Carrying a lower bound's operators from one geometry to the next: 4 electrons in 4 orbitals of the molecule NOC=NO with its C–N4 bond stretched to 1.45 Å

The molecule CH₄N₂O₂ (SMILES NOC=NO, with its heavy atoms numbered from the left), with its C–N4 bond stretched from 1.27 to 1.45 Å. We keep 4 electrons in 4 localized RHF/6-31G orbitals, and freeze the other 36. Filled in the mean field: 1 = p(O2), 2 = σ(C–N4). Empty: 3 = π*(C–N4), 4 = σ*(C–N4).

Let a_p and b_p remove an up and a down electron from orbital p, and E_pq = a_p†a_q + b_p†b_q. Then H = Σ h_pq E_pq + ½ Σ (pq|rs) (E_pq E_rs − δ_qr E_ps) is defined by these rounded integrals, with h_pq = h_qp and (pq|rs) = (qp|rs) = (rs|pq). Any others are set to zero. That can drop small repulsion integrals, apart from their mean field, which we add to h. With that and the rounding, this H is only a model of the active space. Energies are in millihartree.
h11 = −1897, h22 = −2257, h33 = −1469, h44 = −1239, h13 = 18, h24 = −52
(11|11) = 731, (11|22) = 286, (11|33) = 347, (11|44) = 302, (22|22) = 747, (22|33) = 504, (22|44) = 682, (33|33) = 492, (33|44) = 513, (44|44) = 671
(13|13) = 53, (14|14) = 3, (23|23) = 24, (24|24) = 174, (34|34) = 36
(11|13) = −124, (11|24) = 46, (22|13) = 56, (22|24) = −40, (33|13) = 37, (33|24) = 13, (44|13) = 54, (44|24) = −34
(12|23) = 5, (12|34) = 2, (13|24) = −3, (14|23) = 2, (14|34) = 8, (23|34) = 7

E₀ is the lowest energy of this finite-basis H for 4 electrons with total spin 0. ⟨H⟩ is linear in the moments γ_pq = ⟨E_pq⟩ and Γ(pq|rs) = ⟨E_pq E_rs⟩ − δ_qr γ_ps, the spin-free one- and two-electron reduced density matrices (RDMs). As H is real, we can take the state to be real, with γ_pq = γ_qp and Γ(pq|rs) = Γ(rs|pq) = Γ(qp|sr). Minimizing ⟨H⟩ over all values of the moments that meet a chosen set of necessary conditions is a semidefinite program, and gives a lower bound (the variational 2-RDM method, or bootstrap).

Our operators are the excitations E_pq, the triplet excitations M_pq = √6 b_p†a_q, the singlet pairs S_pq = b_q a_p + b_p a_q, the triplet pairs T_pq = √6 a_q a_p, the hole pairs S† and T†, and c_p = √2 a_p and c†. The square roots only clear fractions. Averaging a state over all directions of its spin leaves γ and Γ unchanged, so we always do so, for trial states too. Then γ and Γ determine the averages of our operators' products. Normal ordering gives
⟨E_pq†E_rs⟩ = δ_pr γ_qs + Γ(qp|rs)
⟨M_pq†M_rs⟩ = 3δ_pr γ_qs − Γ(qp|rs) − 2Γ(qs|rp)
⟨S_pq†S_rs⟩ = Γ(pr|qs) + Γ(ps|qr)
⟨T_pq†T_rs⟩ = Γ(pr|qs) − Γ(ps|qr)

The N-representability conditions that we impose are:
- Sum rules, two for the number of electrons and one for the total spin: Σ γ_pp = 4, Σ_r Γ(pq|rr) = 3γ_pq and Σ_r Γ(pr|rq) = 0.
- Box bounds: 0 ≤ γ_pp ≤ 2, 0 ≤ Γ(pp|qq) ≤ 4, and any other γ is within ±1 and Γ within ±2.
- ⟨A†A⟩ ≥ 0 for each single operator A above.
- The square O†O has ⟨O†O⟩ ≥ 0 for every real combination O of the operators in a chosen basis, so that their moment matrix ⟨A†B⟩ is positive semidefinite. It has a block for each type of operator, and the constant 1 counts as type E. Complete blocks give the P (S, T), Q (S†, T†) and G (E, M) conditions.

This H is small enough to diagonalize, so we do that first. To make a trial state, we take the main kets of the exact lowest state, and optimize and round their amplitudes. This trial state, which we don't normalize, gives an upper bound. In its kets, pq creates the singlet pair a_p†b_q† + a_q†b_p†, and pp creates a_p†b_p†.
ψ = 200|11 22⟩ − 17|11 44⟩ − 8|22 33⟩ − 3|11 33⟩ + 2|13 22⟩
Its energy is U ≈ −5703.190, and its correlation energy, counted from its first ket, is 17.2. The orbitals hold 2.00, 1.99, 0.00 and 0.01 electrons. By the gap we mean U minus the lower bound, and by a gain or loss a rise or fall of the lower bound. We also solve with complete blocks beforehand, and use that bound and E₀ to judge our progress and decide when to stop.

We start with these operators in the basis:
Complete blocks: S†, T†
The bound is then −5786.6.

At each step we look for single operators or small groups that would rule out the current minimizer, and shortlist them, mainly by cheap estimates that use ψ. We try each candidate by solving again, and keep the one that raises the bound most per operator. Those that we show or work through are picked afterwards: the winner, and a sample that favours large gains and violations. Choices are made before rounding, and ties or very near ties are broken arbitrarily. Gains, losses and computed bounds follow from the rounded gaps, so a very small gain or loss shows as zero. Moments, matrix entries, weights and other diagnostics are each rounded from unrounded values, so they can disagree in the last digits, or show as zero when small. Numbers are computed in floating point unless they are called proved. Proved bounds are rounded outwards, and the windows between them come from the printed numbers, as do percentages. By the minimizer we mean the optimal moments, taken near their analytic centre if they aren't unique.

The dual solution is a certificate: it writes ⟨H⟩ as the bound plus nonnegative terms, such as weighted squares. A term's slack is its value in ψ, so the slacks add up to the gap and show where the bound, or ψ, falls short. In a tight certificate, an operator's square can therefore have a large weight only if the operator nearly annihilates ψ. A certificate's split into squares isn't unique, so squares that we quote in different places can come from different splits. In tables, O combines the new operators, and perhaps some already in the basis, so that its square has a negative average at the minimizer.

Step 1. The gap is 83.4. We try 22 candidates, and show 6.
The off-diagonal moments that lower the minimizer's energy most, relative to ψ, are Γ(34|34) = −1.98 (0.00 in ψ; coefficient 36 in ⟨H⟩, counting every term with this moment), Γ(24|24) = −0.23 (−0.17 in ψ; coefficient 174 in ⟨H⟩) and Γ(11|24) = −0.09 (0.00 in ψ; coefficient 92 in ⟨H⟩).
add | O | ⟨O†O⟩ | in ψ | gain
E34, E43 | E34 + E43 | −3.9 | 0.02 | 65.6
M23, M34 | M34 − 0.9 M23 | −0.77 | 0.044 | 5.5
M23, M43 | M23 − M43 | −0.39 | 0.013 | 5.8
M34, M43 | M34 − M43 | −12 | 0.1 | 65.7
S14, S34 | S14 + S34 | −0.24 | 0.014 | 2.0
S33, S44 | S33 + S44 | −7.9 | 0.05 | 65.7
We keep M34 and M43. Since M34 takes an electron from the nearly empty σ*(C–N4), it nearly annihilates ψ, and its square averages to only 0.043 there. The new certificate has M34 in the square of M34 − 0.29 M43, with weight 19, and its cross terms with M34 supply 34 of the coefficient 36 of Γ(34|34) in ⟨H⟩.

If a square averages to −v at the minimizer, forcing it up to zero should raise the bound by about kv²/2, where k is its stiffness. A new operator often gains more than that, since it allows other squares too. One extra solve gives the stiffness of every square: 1/k = gᵀ(∇²Φ)⁻¹g, where g is the gradient of that average with respect to the independent moments, and Φ = −μ Σ log det is the interior-point solver's barrier, summed over the blocks and scalar inequalities, at the central path's point with μ = gap/200. These estimates can be a poor guide, so we leave them out of a step's table, or its set of worked examples, if that has an estimate far above the gap.

Step 2. The gap is 17.72. We try 22 candidates, and show 10.
Slack in each block or other part of the certificate, leaving out any that rounds to zero: single operators 0.7, M 0.9, S† 14.9, T† 1.2.
Terms with most slack, taking at most one from each block: the square of S23† + 0.2 S14† + 0.09 S34† with weight 245 has 6.9.
(a) The minimizer has Γ(23|43) = −0.078 (0.00 in ψ; coefficient 14 in ⟨H⟩), γ33 = 0.04, γ44 = 0.01, Γ(22|33) = 0.01, Γ(23|32) = 0.00, Γ(33|44) = 0.01 and Γ(34|43) = −0.01. For O = M34 − 0.8 M23,
⟨O†O⟩ = [3γ44 − 2Γ(33|44) − Γ(34|43)] + 0.64[3γ33 − 2Γ(22|33) − Γ(23|32)] + 4.8Γ(23|43) = 0.02 + 0.06 − 0.37 = −0.29, against 0.044 in ψ.
Adding M23 would give the enlarged matrix the lowest eigenvalue −0.26, whose eigenvector's square has stiffness 49, which suggests a gain of 1.7. It gains 5.23.
(b) The minimizer has Γ(13|44) = −0.06 (0.00 in ψ; coefficient 108 in ⟨H⟩) and Γ(14|43) = −0.06 (0.00 in ψ; coefficient 16 in ⟨H⟩). For A = M14 and B = M34,
⟨A†A⟩ = 3γ44 − 2Γ(11|44) − Γ(14|41) = 0
⟨A†B⟩ = −2Γ(13|44) − Γ(14|43) = 0.18, ⟨B†B⟩ = 3γ44 − 2Γ(33|44) − Γ(34|43) = 0.01
So O = A − B has ⟨O†O⟩ = −0.35, against 0.043 in ψ.
Adding M14 would give eigenvalue −0.21 and stiffness 63, so we expect 1.4. It gains 1.74.
Gains from other candidates: E24, E33 and E44 → 5.61; E24, E42 and E44 → 10.70; E24 and E44 → 5.39; M24 and M33 → 6.61; M24 and M44 → 5.73; S22, S24 and S44 → 12.87; S23 and S34 → 6.52; S24, S33 and S44 → 8.49.
We keep M23, which moves an electron from π*(C–N4) to σ(C–N4) and flips its spin. Since M23 takes an electron from the nearly empty π*(C–N4), it nearly annihilates ψ, and its square averages to only 0.0013 there. The new certificate has M23 in the square of M23 − 0.91 M43 − 0.13 M34, with weight 18, and its cross terms with M23 supply all of the coefficient 14 of Γ(23|43) in ⟨H⟩.

Steps 3 to 8, showing only what we keep:
step | gap | add | O | ⟨O†O⟩ | in ψ | gain
3 | 12.49 | S22, S44 | S44 + 0.1 S22 | −0.068 | 0.0010 | 5.84
4 | 6.65 | M14 | M14 − M43 | −0.59 | 0.011 | 2.48
5 | 4.17 | S24 | S24 − S44 − 0.1 S22 | −0.089 | 0.0010 | 1.40
6 | 2.766 | E13, E24, E31, E42 | E13 − E24 − 0.2 E42 + 0.1 E31 | −0.085 | 0.034 | 1.271
7 | 1.495 | S33 | S44 + 0.8 S33 + 0.1 S22 | −0.024 | 0.0042 | 0.317
8 | 1.178 | 1 | E13 + 0.05 E31 − 0.04 | −0.0012 | 0.00063 | 0.180

With 13 operators added, the gap is 0.998. We stop here, and accept this gap against the 0.290 that complete blocks would leave. We try removing each operator in turn, and drop M23, T13†, T24† and T34†, which add little. The gap is then 1.001.

The sum-of-squares certificate for the conditions that we chose, rounded to rational numbers and verified in exact arithmetic, proves E₀ ≥ −5704.191. These are some of its main squares:
weight | operator | slack
361 | S22† + 0.09 S44† − 0.08 S24† + … | 0.03
219 | S11† − 0.38 S13† + 0.04 S33† + … | 0.06
111 | E24 + 0.09 E42 + … | 0.03
83 | S44 − 0.29 S24 + 0.13 S33 + 0.09 S22 | 0.01
To see why S22† and S44† go together, note that S22†|11 44⟩ = S44†|11 22⟩. These kets have amplitudes −17 and 200 in ψ, so they cancel in S22† + 0.085 S44†. Its square averages to 0.00095 in ψ, against 0.030 for S22† alone.
Note that S11†|22 33⟩ = S33†|11 22⟩. These kets have amplitudes −8 and 200 in ψ, so they cancel in S11† + 0.04 S33†. Its square averages to 0.000046 in ψ, against 0.0063 for S11† alone.
Note that E24|11 44⟩ = E42|11 22⟩. These kets have amplitudes −17 and 200 in ψ, so they cancel in E24 + 0.085 E42. Its square averages to 0.00003 in ψ, against 0.014 for E24 alone.

With the trial state, we have proved −5704.191 ≤ E₀ ≤ −5703.189, a window of 1.002, or 5.8% of ψ's correlation energy. Our earlier diagonalization gave E₀ ≈ −5703.296, so the lower bound is off by 0.895 and the upper by 0.107.

The next geometry: 4 electrons in 4 orbitals of the molecule NOC=NO with its C–N4 bond stretched to 1.75 Å. We number each geometry's orbitals to match the last as well as we can, by their names, integrals and mean-field density, and carry each operator over by those numbers. H now has these integrals:
h11 = −1900, h22 = −1869, h33 = −1475, h44 = −1243, h13 = 24, h24 = −138
(11|11) = 707, (11|22) = 286, (11|33) = 380, (11|44) = 276, (22|22) = 618, (22|33) = 457, (22|44) = 581, (33|33) = 487, (33|44) = 445, (44|44) = 619
(12|12) = 3, (13|13) = 72, (14|14) = 3, (23|23) = 29, (24|24) = 170, (34|34) = 27
(11|13) = −131, (11|24) = 60, (22|13) = 58, (22|24) = 20, (33|13) = 38, (33|24) = 64, (44|13) = 51, (44|24) = −56
(12|14) = 2, (12|23) = 9, (12|34) = 7, (13|24) = 11, (14|23) = 6, (14|34) = 7, (23|34) = 19

As before, we first diagonalize H, solve with complete blocks, and make a trial state:
ψ = 100|11 22⟩ − 14|11 44⟩ − 6|22 33⟩ − 3|11 33⟩ + 2|13 22⟩ − |11 24⟩ + |12 34⟩
Its energy is U ≈ −5103.921, and its correlation energy, counted from its first ket, is 29. The orbitals hold 1.99, 1.96, 0.01 and 0.04 electrons.

With the same 25 operators, the bound is −5110.97 and the gap is 7.05. This is what removing some of them would lose, for the last H and for this one:
operator | loss before | loss now
M34 | 0.907 | 0.03
S44 | 8.49 | 57.2
S14† | 5.52 | 7.16
S24† | 29.1 | 73.1
S44† | 8.51 | 11.66
T12† | 162.1 | 52.6
T14† | 159.9 | 51.1

Steps 1 and 2, showing only what we keep:
step | gap | add | O | ⟨O†O⟩ | in ψ | gain
1 | 7.05 | M12 | M12 + M43 | −4.0 | 0.05 | 3.99
2 | 3.06 | E22 | E13 + 0.26 E22 + 0.1 E31 − 0.6 | −0.0071 | 0.012 | 0.20

Step 3. The gap is 2.855. We try 22 candidates.
Slack by part: single operators 0.33, E 0.45, M 0.08, S 0.22, S† 1.65, T† 0.13.
Terms with most slack: the square of S14† + 0.63 S12† + 0.14 S23† + 0.09 S34† with weight 54 has 0.8; the square of E13 + 0.08 E31 + 0.06 E22 − 0.19 + … with weight 107 has 0.36.
As a check, we then solve for each operator not yet in block E, with these gains: E11 → 0.199; E12 → 0.000; E14 → 0.000; E21 → 0.000; E23 → 0.000; E32 → 0.000; E33 → 0.227; E34 → 0.000; E41 → 0.000; E43 → 0.000; E44 → 0.129.
And for each not yet in block M: M11 → 0.000; M13 → 0.000; M21 → 0.005; M22 → 0.000; M23 → 0.005; M24 → 0.000; M31 → 0.000; M32 → 0.049; M33 → 0.000; M41 → 0.020; M42 → 0.000; M44 → 0.000.
And for each not yet in block S: S11 → 0.137; S12 → 0.000; S13 → 0.047; S14 → 0.000; S23 → 0.000; S34 → 0.000.
And for each not yet in block T†: T13† → 0.000; T24† → 0.000; T34† → 0.022.
The best of these is also the best of our candidates. We keep E33, which counts the electrons in π*(C–N4). The new certificate has E33 in the square of E24 + 0.48 E13 − 0.16 E33 + 0.15 E42 + …, with weight 66.

Step 4. The gap is 2.628. We try 20 candidates, and show 8.
add | lowest eigenvector of the enlarged matrix | eigenvalue −v | eigenvector's square in ψ | k | kv²/2 | gain
E44 | 0.6 E13 − 0.4 E24 + 0.3 E44 − 0.6 + … | −0.0013 | 0.0016 | 88000 | 0.074 | 0.138
M11, M44 | 0.8 M44 − 0.6 M11 | −0.0078 | 0.0023 | 2100 | 0.064 | 0.013
M13, M24, M42 | 0.9 M24 + 0.5 M13 − 0.1 M42 | −0.013 | 0.010 | 710 | 0.060 | 0.114
M21 | 0.7 M43 − 0.6 M14 + 0.4 M12 + 0.1 M21 + … | −0.00091 | 0.017 | 1800 | 0.001 | 0.004
M24, M44 | M44 + 0.2 M24 | −0.0046 | 0.0029 | 14000 | 0.15 | 0.110
S11 | 0.7 S33 + 0.6 S44 + 0.3 S24 + 0.06 S11 + … | −0.0091 | 0.0018 | 7000 | 0.29 | 0.177
S13 | 0.7 S44 + 0.6 S13 + 0.3 S33 + 0.1 S22 + … | −0.013 | 0.0013 | 1900 | 0.16 | 0.112
T13, T24 | 0.7 T13 + 0.7 T24 | −0.026 | 0.0015 | 70 | 0.024 | 0.020
We keep S11, which takes a singlet pair from p(O2). Note that S33|22 33⟩ = S11|11 22⟩. These kets have amplitudes −6 and 100 in ψ, so they cancel in S33 + 0.06 S11. Its square averages to 0.0038 in ψ, against 0.018 for S33 alone. The new certificate has S11 in the square of S33 + 0.76 S24 + 0.69 S44 + 0.08 S11 + …, with weight 11, and its cross terms with S11 supply 2.5 of the coefficient 3 of Γ(14|14) in ⟨H⟩.

With 4 operators added, the gap is 2.451. We stop here, and accept this gap against the 0.864 that complete blocks would leave. We try removing each operator in turn, and drop M34, T12†, T14† and T23†, which add little. The gap is then 2.461.

The sum-of-squares certificate for the conditions that we chose, rounded to rational numbers and verified in exact arithmetic, proves E₀ ≥ −5106.383. These are some of its main squares:
weight | operator | slack
203 | S22† − 0.16 S24† + 0.14 S44† + 0.03 S33† + … | 0.13
199 | S11† − 0.47 S13† + 0.06 S33† + … | 0.16
123 | S24 − 0.57 S44 + 0.08 S33 − 0.05 S22 + … | 0.12
102 | E24 + 0.14 E42 − 0.1 E33 + 0.03 E22 + … | 0.12
Note that S22†|11 44⟩ = S44†|11 22⟩. These kets have amplitudes −14 and 100 in ψ, so they cancel in S22† + 0.14 S44†. Its square averages to 0.0039 in ψ, against 0.080 for S22† alone.

With the trial state, we have proved −5106.383 ≤ E₀ ≤ −5103.920, a window of 2.463, or 8.5% of ψ's correlation energy. Our earlier diagonalization gave E₀ ≈ −5104.208, so the lower bound is off by 2.175 and the upper by 0.288.

The next geometry: one C–N σ bond and one C–O π bond of the molecule NOC=NO with its C–N4 bond stretched to 2.10 Å. The orbitals are now 1 = π(O2–C), 2 = σ(C–N4), 3 = π*(O2–C), 4 = σ*(C–N4). H now has these integrals:
h11 = −1922, h22 = −1779, h33 = −1574, h44 = −992, h13 = −5, h24 = −206
(11|11) = 688, (11|22) = 309, (11|33) = 427, (11|44) = 217, (22|22) = 611, (22|33) = 490, (22|44) = 427, (33|33) = 559, (33|44) = 311, (44|44) = 638
(12|12) = 7, (13|13) = 92, (14|14) = 2, (23|23) = 59, (24|24) = 100, (34|34) = 12
(11|13) = 132, (11|24) = 56, (22|13) = −73, (22|24) = 96, (33|13) = −51, (33|24) = 105, (44|13) = −34, (44|24) = −92
(12|14) = 3, (12|23) = −20, (12|34) = −8, (13|24) = −21, (14|23) = −8, (14|34) = −3, (23|34) = 24

As before, we first diagonalize H, solve with complete blocks, and make a trial state:
ψ = 100|11 22⟩ − 9|11 44⟩ − 9|22 33⟩ − 8|11 33⟩ − 4|13 22⟩ − 3|11 24⟩ + 3|13 24⟩ + 2|14 23⟩ + |13 44⟩ + |24 33⟩ + |33 44⟩
Its energy is U ≈ −4904.652, and its correlation energy, counted from its first ket, is 24. The orbitals hold 1.98, 1.97, 0.03 and 0.02 electrons.

With the same 25 operators, the bound is −4910.50 and the gap is 5.85. This is what removing some of them would lose, for the last H and for this one:
operator | loss before | loss now
1 | 3.88 | 37.4
S11 | 0.170 | 1.42
S22 | 3.86 | 3.64
S33 | 44.5 | 13.87
S14† | 28.8 | 33.8
S23† | 28.1 | 44.5
S24† | 17.56 | 16.88
S34† | 23.46 | 32.1

Step 1. The gap is 5.85. We try 22 candidates, and show 10.
add | eigenvector | −v | in ψ | k | kv²/2 | gain
E12, E32, E34 | 0.7 E12 − 0.7 E34 − 0.07 E32 | −0.029 | 0.0049 | 1300 | 0.55 | 0.69
E12, E34 | 0.7 E12 − 0.7 E34 | −0.019 | 0.0083 | 1400 | 0.25 | 0.42
E44 | 0.8 E13 + 0.4 E24 − 0.3 E44 + 0.2 E33 + … | −0.0032 | 0.010 | 11000 | 0.06 | 0.14
M21, M32, M34 | 0.5 M34 + 0.5 M43 − 0.5 M12 − 0.3 M21 + … | −0.077 | 0.025 | 48 | 0.14 | 0.56
M32 | 0.7 M43 + 0.5 M14 − 0.5 M12 + 0.06 M32 | −0.014 | 0.061 | 43 | <0.01 | 0.00
M34 | 0.7 M43 + 0.6 M34 + 0.3 M14 − 0.2 M12 | −0.043 | 0.035 | 120 | 0.11 | 0.14
S13 | 0.7 S13 − 0.6 S44 + 0.3 S33 − 0.08 S24 + … | −0.030 | 0.0072 | 150 | 0.07 | 0.13
T12, T14, T23 | 0.7 T23 − 0.7 T14 − 0.07 T12 | −0.051 | 0.026 | 390 | 0.51 | 0.58
T13†, T24† | 0.8 T13† − 0.6 T24† | −0.039 | 0.0079 | 13 | 0.01 | 0.01
T14†, T23†, T34† | 0.7 T14† − 0.7 T23† − 0.07 T34† | −0.051 | 0.026 | 390 | 0.51 | 0.58
We keep E12, E32 and E34. The new certificate has E32 in the square of E12 − 0.94 E34 − 0.09 E32, with weight 15.

Step 2. The gap is 5.16. We try 22 candidates, and show 12.
(a) The minimizer has Γ(14|34) = 0.020 (0.002 in ψ; coefficient −6 in ⟨H⟩), Γ(11|33) = 0.024, Γ(12|32) = −0.01, Γ(13|31) = −0.001, Γ(22|22) = 1.96, Γ(24|24) = −0.22 and Γ(44|44) = 0.027. For O = S44 − 0.8 S13 + 0.1 S22,
⟨O†O⟩ = 2Γ(44|44) + 0.64[Γ(11|33) + Γ(13|31)] + 0.02Γ(22|22) − 3.2Γ(14|34) + 0.4Γ(24|24) − 0.32Γ(12|32) = 0.054 + 0.015 + 0.039 − 0.064 − 0.088 + 0.003 = −0.041, against 0.012 in ψ.
Adding S13 would give eigenvalue −0.031 and stiffness 150, so we expect 0.07. It gains 0.10.
(b) The minimizer has Γ(12|34) = 0.037 (0.008 in ψ; coefficient −16 in ⟨H⟩), Γ(14|32) = −0.029 (−0.002 in ψ; coefficient −16 in ⟨H⟩), Γ(22|44) = 0.01 and Γ(24|42) = 0.01. For O = T24 − 0.8 T13,
⟨O†O⟩ = [Γ(22|44) − Γ(24|42)] + 0.64[Γ(11|33) − Γ(13|31)] − 1.6[Γ(12|34) − Γ(14|32)] = 0.000 + 0.016 − 0.106 = −0.090, against 0.013 in ψ.
Adding T13 and T24 would give eigenvalue −0.055 and stiffness 8.2, so we expect 0.01. They gain 0.01.
(c) The minimizer has γ33 = 0.039, γ44 = 0.033, Γ(14|41) = −0.024 and Γ(23|32) = −0.025. For O = E14 + 0.9 E23,
⟨O†O⟩ = [γ44 + Γ(14|41)] + 0.81[γ33 + Γ(23|32)] + 1.8Γ(14|32) = 0.009 + 0.011 − 0.052 = −0.032, against 0.0087 in ψ.
Adding E14 and E23 would give eigenvalue −0.023 and stiffness 50, so we expect 0.01. They gain 0.22, and separately they gain 0.19 and 0.03.
Gains from other candidates: E11 → 0.09; E14 → 0.19; E14 and E43 → 0.20; E43 → 0.00; E44 → 0.09; M13, M31 and M33 → 0.11; M13, M31 and M42 → 0.06; M23 → 0.00; M34 → 0.04.
We keep E14, which moves an electron from σ*(C–N4) to π(O2–C). The new certificate has E14 in the square of E12 − 0.93 E34 + 0.46 E14 − 0.12 E32, with weight 22, and its cross terms with E14 supply −2.4 of the coefficient −16 of Γ(14|23) in ⟨H⟩.

Step 3. The gap is 4.97. We try 20 candidates, and show 8.
Terms with most slack: the square of S23† − 0.21 S12† + 0.12 S14† + … with weight 103 has 1.7; the square of S23 with weight 50 has 1.0.
(a) The minimizer has Γ(14|34) = 0.017 (0.002 in ψ; coefficient −6 in ⟨H⟩), Γ(24|24) = −0.22 (−0.18 in ψ; coefficient 100 in ⟨H⟩), Γ(11|33) = 0.017, Γ(12|32) = −0.01, Γ(13|31) = 0.000, Γ(22|22) = 1.96 and Γ(44|44) = 0.026. For O = S44 − 0.8 S13 + 0.1 S22,
⟨O†O⟩ = 2Γ(44|44) + 0.64[Γ(11|33) + Γ(13|31)] + 0.02Γ(22|22) − 3.2Γ(14|34) + 0.4Γ(24|24) − 0.32Γ(12|32) = 0.052 + 0.011 + 0.039 − 0.054 − 0.088 + 0.003 = −0.037, against 0.012 in ψ.
Adding S13 would give eigenvalue −0.027 and stiffness 130, so we expect 0.05. It gains 0.03. The new minimizer satisfies this square mainly by moving Γ(14|34) from 0.017 to 0.002.
(b) The minimizer has Γ(14|32) = −0.024 (−0.002 in ψ; coefficient −16 in ⟨H⟩) and Γ(14|23) = 0.12 (0.02 in ψ; coefficient −16 in ⟨H⟩). For A = E14, B = E23, C = E43 and D = E41,
⟨A†A⟩ = γ44 + Γ(14|41) = 0.012
⟨A†B⟩ = Γ(14|32) = −0.024, ⟨B†B⟩ = γ33 + Γ(23|32) = 0.011
⟨A†C⟩ = Γ(14|34) = 0.017, ⟨B†C⟩ = Γ(23|34) = −0.006, ⟨C†C⟩ = γ33 + Γ(34|43) = 0.03
⟨A†D⟩ = Γ(14|14) = −0.01, ⟨B†D⟩ = Γ(14|23) = 0.12, ⟨C†D⟩ = γ13 + Γ(14|43) = −0.10, ⟨D†D⟩ = γ11 + Γ(14|41) = 1.95
So O = A + B − 0.4C − 0.1D has ⟨O†O⟩ = −0.040, against 0.025 in ψ.
Adding E23, E41 and E43 would give eigenvalue −0.023 and stiffness 28, so we expect 0.01. They gain 0.48, and separately they gain 0.03, 0.00 and 0.01.
Gains from other candidates: E21 → 0.00; M21, M32 and M34 → 0.12; M21 and M34 → 0.05; M32 and M34 → 0.07; M34 → 0.03; T13 and T24 → 0.00.
We keep E23, E41 and E43.

Step 4. The gap is 4.49. We try 14 candidates, and show 9.
add | eigenvector | −v | in ψ | k | kv²/2 | gain
E21 | 0.5 E12 + 0.5 E34 − 0.5 E43 − 0.4 E21 + … | −0.0033 | 0.021 | 3200 | 0.02 | 0.06
M13, M31, M42 | M13 − 0.1 M31 + 0.06 M42 | −0.020 | 0.012 | 2800 | 0.56 | 0.47
M21 | 0.8 M12 + 0.6 M21 − 0.1 M43 + 0.09 M14 | −0.011 | 0.030 | 950 | 0.06 | 0.07
M34 | 0.8 M34 + 0.6 M43 − 0.3 M12 − 0.1 M14 | −0.013 | 0.028 | 710 | 0.06 | 0.07
S13 | 0.7 S33 + 0.6 S24 − 0.3 S13 + 0.2 S44 + … | −0.0014 | 0.00088 | 12000 | 0.01 | 0.04
S14, S23, S34 | 0.8 S23 + 0.5 S34 + 0.4 S14 | −0.0031 | 0.014 | 12000 | 0.06 | 0.09
S23, S34 | 0.9 S23 + 0.4 S34 | −0.0017 | 0.013 | 10000 | 0.01 | 0.02
T13, T24 | 0.9 T24 − 0.5 T13 | −0.016 | 0.0037 | 7100 | 0.91 | 0.97
T13†, T24† | 0.9 T13† − 0.5 T24† | −0.016 | 0.0037 | 7100 | 0.91 | 0.97
We keep T13 and T24. The new certificate has T13 in the square of T24 − 0.36 T13, with weight 88.

Step 5. The gap is 3.52. We try 6 candidates, and show 4.
Slack by part: E 1.34, S 0.24, S† 1.88, T 0.06.
Terms with most slack: the square of S23† + 0.79 S14† − 0.42 S12† + … with weight 51 has 1.6; the square of E34 − 0.63 E12 − 0.52 E43 − 0.13 E14 + … with weight 75 has 0.6.
add | eigenvector | −v | in ψ | k | kv²/2 | gain
E21 | 0.6 E12 − 0.6 E34 − 0.4 E21 + 0.4 E43 + … | −0.0033 | 0.0024 | 18000 | 0.10 | 0.16
M21 | 0.8 M12 + 0.6 M21 + 0.3 M14 − 0.2 M43 | −0.0043 | 0.029 | 700 | 0.01 | 0.00
M34 | 0.7 M34 + 0.5 M43 − 0.4 M12 − 0.3 M14 | −0.0063 | 0.027 | 530 | 0.01 | 0.01
S13 | 0.6 S24 + 0.5 S33 − 0.5 S44 − 0.3 S13 + … | −0.00090 | 0.00093 | 1800 | <0.01 | 0.00
We keep E21, which moves an electron from π(O2–C) to σ(C–N4). The new certificate has E21 in the square of E12 − 0.72 E34 − 0.47 E21 + 0.23 E43 + …, with weight 66, and its cross terms with E21 supply −14 of the coefficient −16 of Γ(12|43) in ⟨H⟩.

With 10 operators added, the gap is 3.36. We stop here to keep the program small. We try removing each operator in turn, and drop M12, M14, M43 and S34†, which add little. The gap is then 3.40.

The sum-of-squares certificate for the conditions that we chose, rounded to rational numbers and verified in exact arithmetic, proves E₀ ≥ −4908.06. These are some of its main squares:
weight | operator | slack
147 | S11† + 0.57 S13† + 0.13 S22† + 0.09 S33† + … | 0.11
130 | E24 − 0.5 E13 + 0.18 E33 − 0.28 + … | 0.13
121 | S44 − 0.78 S24 + 0.08 S22 + 0.05 S33 + … | 0.16
72 | S22† + 0.11 S44† − 0.1 S24† − 0.1 S13† + … | 0.19

With the trial state, we have proved −4908.06 ≤ E₀ ≤ −4904.65, a window of 3.41, or 14% of ψ's correlation energy. Our earlier diagonalization gave E₀ ≈ −4904.69, so the lower bound is off by 3.37 and the upper by 0.04.

Here is a summary, with the gap that each H has if we give it the final basis, or complete blocks:
C–N4 in Å | gap at first | added | dropped | kept | gap then | with the final basis | with complete blocks
1.45 | 83.4 | 13 | 4 | 25 | 1.001 | 0.534 | 0.290
1.75 | 7.05 | 4 | 4 | 25 | 2.461 | 2.159 | 0.864
2.1 | 5.85 | 10 | 4 | 31 | 3.40 | 3.40 | 1.200